Temple's bound for CH⁶⁺ as a diatomic

Nuclei 1,2, of charges 6, 1, are fixed on the z axis at 0 and 3. An electron in ℝ³, at distances r₁, r₂ from them, has H = −½Δ − 6/r₁ − 1/r₂ in atomic units. We enclose its ground energy E from a trial function's mean ⟨H⟩ and variance σ².

Bounds are rounded outwards (lower ones down, upper ones up), and gaps come from the printed numbers. Each basis's ⟨H⟩ and Eckart's numerator are rounded up, and ρ and Eckart's denominator down.

The point group is C∞v, and no two sites are equivalent. The distances, which the sums use unrounded, are
site | to 1 | to 2 | others' charge/distance, summed | ⟨H⟩ in its 1s orbital
1 | 0 | 3 | 0.333 | −18.3
2 | 3 | 0 | 2.00 | −2.48

The ground state has no node, so the group leaves it unchanged, and all trial functions below are invariant too. If ρ is at most the next level of that symmetry, then ⟨(H−E)(H−ρ)⟩ ≥ 0, so E ≥ ⟨H⟩ − σ²/(ρ − ⟨H⟩) once ⟨H⟩ < ρ. Birman–Schwinger with N Sturmian shells on each of the 2 sites and a bounded tail certifies these floors under the first three such levels:
N | lowest | second | third | time
2 | −20.1 | −5.56 | −5.56 | 30 ms
4 | −19.3 | −5.15 | −5.13 | 20 ms
6 | −18.9 | −5.03 | −4.95 | 30 ms
8 | −18.7 | −4.99 | −4.88 | 40 ms
12 | −18.5 | −4.94 | −4.83 | 80 ms
20 | −18.39 | −4.911 | −4.799 | 0.3 s
So take ρ = −4.92.

As a first trial function u, add up
2e^(−3r₁²) + 10e^(−15r₁²) + 8e^(−100r₁²).
With T = −½Δ and V = T − H, normalized u has ⟨T⟩ = 17.4, ⟨V⟩ = 35.5, ‖Tu‖² = 1106, 2⟨Tu,Vu⟩ = 2854 and ⟨V²⟩ = 2378. So ⟨H⟩ is in [−18.2, −18.1] and σ² = ‖Hu‖² − ⟨H⟩² ≈ 1106 − 2854 + 2378 − 328, from unrounded integrals, is at most 302, which gives E ≥ −18.2 − 302/13.18 ≥ −41.2.

Now give each site Gaussians with exponents 0.8×2.5ʲ, j = 0–31 for s, 1–10 for p, 1–6 for d and 2–4 for f, and keep their combinations of that symmetry; the interval integrals take 1.2 s. Temple uses the Ritz vector, and Lehmann's bound is Temple's maximized over the basis, which grows in j or in angular momentum, whichever gives the smaller σ². The split is the percentage of σ² within 0.02 of a site, from 0.02 to 0.2, and beyond 0.2 (uncertified).
basis | size | ⟨H⟩ | σ² ≤ | split | Temple | Lehmann | its gap/(−E)
s, j≤3 | 8 | −16.58 | 320 | 38/54/8 | −44.1 | −19.2 | 14%
s, j≤6 | 14 | −18.280 | 243 | 87/13/<1 | −36.47 | −19.11 | 4.5%
s, j≤10 | 22 | −18.333 | 48.9 | 99/1/<1 | −21.98 | −18.99 | 3.6%
s, j≤15 | 32 | −18.333 | 5.12 | 100/<1/<1 | −18.72 | −18.59 | 1.4%
s, j≤20 | 42 | −18.3333 | 0.525 | 99/<1/1 | −18.373 | −18.371 | 0.21%
s, j≤25 | 52 | −18.33330 | 0.0568 | 93/1/6 | −18.3376 | −18.3375 | 0.023%
s, j≤31 | 64 | −18.333303 | 0.00770 | 47/8/45 | −18.33388 | −18.33385 | 0.0030%
sp, j≤31 | 84 | −18.333325 | 0.00735 | 49/8/43 | −18.33388 | −18.33384 | 0.0028%
spd, j≤31 | 96 | −18.333325 | 0.00735 | 49/8/43 | −18.33388 | −18.33384 | 0.0028%
spdf, j≤31 | 102 | −18.333325 | 0.00735 | 49/8/43 | −18.33388 | −18.33384 | 0.0028%
In the last row Temple's bound is 0.00735/13.4 ≈ 0.00055 under ⟨H⟩, and beats the Sturmian floor −18.39.

Raising the top exponent from 745058 to 7.3×10⁷ divides σ² by 9.8 and lifts Temple's bound by 0.35, while the unrounded ⟨H⟩ moves by 3×10⁻⁷. In the row s, j≤3, Lehmann's vector cuts Temple's error, measured from −18.333325, 30-fold although only 14% of it is the wanted state; 83% is the last row's second Ritz state, at −4.83.

Leaving out some of the 102 functions moves the two unrounded bounds as follows:
left out | ⟨H⟩ rises by | Lehmann falls by
j>10 | 0.00024 | 0.63
exponents up to 2 | 0.020 | 0.0039
p | 2.1×10⁻⁵ | 4.2×10⁻⁶
d | 2.4×10⁻⁷ | 1.5×10⁻⁷
f | <10⁻⁸ | <10⁻⁸
those on {1} | 16 | no bound is left
those on {2} | 6.8×10⁻⁸ | 1.1×10⁻⁸

With ρ = −5.56 from N = 2, Temple's last gap would be 0.00058 in place of 0.00055. Lehmann's method with two levels under ρ = −4.8 gives E ≥ −18.33384, no gain. Its floor for the second level of this symmetry is no better than the Sturmian one, which, with the second Ritz value, puts that level in [−4.911, −4.831], which is [13.422, 13.503] above E. By Eckart's inequality, at most (⟨H⟩ − E)/(ρ − E) ≤ 0.00052/13.4 ≤ 3.9×10⁻⁵ of the last Ritz vector's squared norm lies outside the true state. Altogether −18.33384 ≤ E ≤ −18.333325.